A correlation in the hard-core lattice gas on the CdSO₄ net

The infinite CdSO₄ net has sites A and B in each cell (x,y,z). The bonds are A–A(0,1,0), A–B, A–B(0,0,−1), B–B(1,0,0) and their translates, where a bare letter means cell 0. Each site holds n = 0 or 1 particles. The Boltzmann weight has a factor (1 − nᵢnⱼ) for each bond and (1/3)^nᵢ for each site. Bound ⟨nᵢnⱼ⟩ on sites A and A(0,2,0), averaged over the lattice's symmetries, in any periodic Gibbs state.

Bounds are rounded outwards (lower ones down, upper ones up), and the gaps between them come from the printed numbers.

Averaging over lattice symmetries keeps a state Gibbs. In a Gibbs state any finite set of free sites has Boltzmann probabilities given its boundary (the Dobrushin–Lanford–Ruelle equations), but the boundary's distribution is unknown. So any quantity's average lies between its least and greatest conditional mean, and terms that average to zero by symmetry may be added to it first. The tables give these conditional means, with one boundary state for each distinct row of means, and in each ⟨X⟩ is the wanted average. Boundary states that break an exclusion, or leave the free sites no allowed state, cannot occur and are left out.

Let site 0 = A be free, with the boundary 1 = A(0,1,0), 2 = A(0,−1,0), 3 = B, 4 = B(0,0,−1). Take X = n₁n₂, Y = n₀ and V = (n₁ + n₂)/2. By symmetry ⟨Y⟩ = ⟨V⟩.
boundary | odds 0:1 | X | Y | V | X + (4/5)(Y − V)
0000 | 3:1 | 0 | 1/4 | 0 | 1/5
0001 | 1:0 | 0 | 0 | 0 | 0
0100 | 1:0 | 0 | 0 | 1/2 | −0.400
1100 | 1:0 | 1 | 0 | 1 | 1/5
X is least at 0000, 0001 and 0100, so ⟨X⟩ ≥ 0. X + (4/5)(Y − V) is greatest at 0000 and 1100, so ⟨X⟩ ≤ 1/5.

Let sites 0 = A and 1 = A(0,1,0) be free, with the boundary 2 = A(0,−1,0), 3 = B, 4 = B(0,0,−1), 5 = A(0,2,0), 6 = B(0,1,0), 7 = B(0,1,−1). Take X = (n₀n₅ + n₁n₂)/2, Y = (n₀ + n₁)/2 and V = (n₂ + n₅)/2. By symmetry ⟨Y⟩ = ⟨V⟩.
boundary | odds 00:01:10 | X | Y | V | X + (5/23)(Y − V)
000000 | 3:1:1 | 0 | 1/5 | 0 | 1/23
000001 | 3:0:1 | 0 | 1/8 | 0 | 0.027
000100 | 3:0:1 | 1/8 | 1/8 | 1/2 | 1/23
001001 | 1:0:0 | 0 | 0 | 0 | 0
001100 | 1:0:0 | 0 | 0 | 1/2 | −0.109
100100 | 1:0:0 | 0 | 0 | 1 | −0.217
X is least at 000000, 000001 and three other rows, so ⟨X⟩ ≥ 0. X + (5/23)(Y − V) is greatest at 000000 and 000100, so ⟨X⟩ ≤ 1/23.

Using every such identity gives a linear program for the boundary states' probabilities. Each row below adds one set of free sites, which replaces any that it contains. Gaps are relative to |⟨nᵢnⱼ⟩|, which is 0.0240 at the last row's midpoint.
region added | unknowns | ⟨nᵢnⱼ⟩ ≥ | ⟨nᵢnⱼ⟩ ≤ | gap | time
each single site | 9 | 0.000 | 0.200 | 833% | 0.01 s
B(0,0,−1), A | 21 | 0.000 | 0.159 | 663% | 0.01 s
A, A(0,1,0) | 45 | 0.000 | 0.038 | 158% | 0.03 s
A, A(0,1,0), A(0,2,0) | 105 | 0.014 | 0.038 | 100% | 0.04 s
A, B, A(0,0,1) | 156 | 0.016 | 0.038 | 92% | 0.06 s
A, A(0,1,0), A(0,2,0), A(0,3,0) | 360 | 0.017 | 0.034 | 71% | 0.1 s
A, B, A(0,1,0), A(0,0,1), A(0,1,1) | 1,104 | 0.018 | 0.031 | 54% | 2 s
A, B, A(0,1,0), B(0,1,0), A(0,0,1), A(0,1,1) | 1,000 | 0.018 | 0.030 | 50% | 1 s

In row 5, the range is [0.000, 0.063] from one region and its own symmetries alone, [0.013, 0.040] with identities between single sites and [0.015, 0.038] with those between pairs. With the weight (1/3)^(nᵢ) changed to w^(nᵢ), row 5 gives [0.006, 0.009] at w = 1/8, [0.010, 0.019] at w = 1/5, [0.018, 0.062] at w = 1/2 and [0.019, 0.086] at w = 2/3.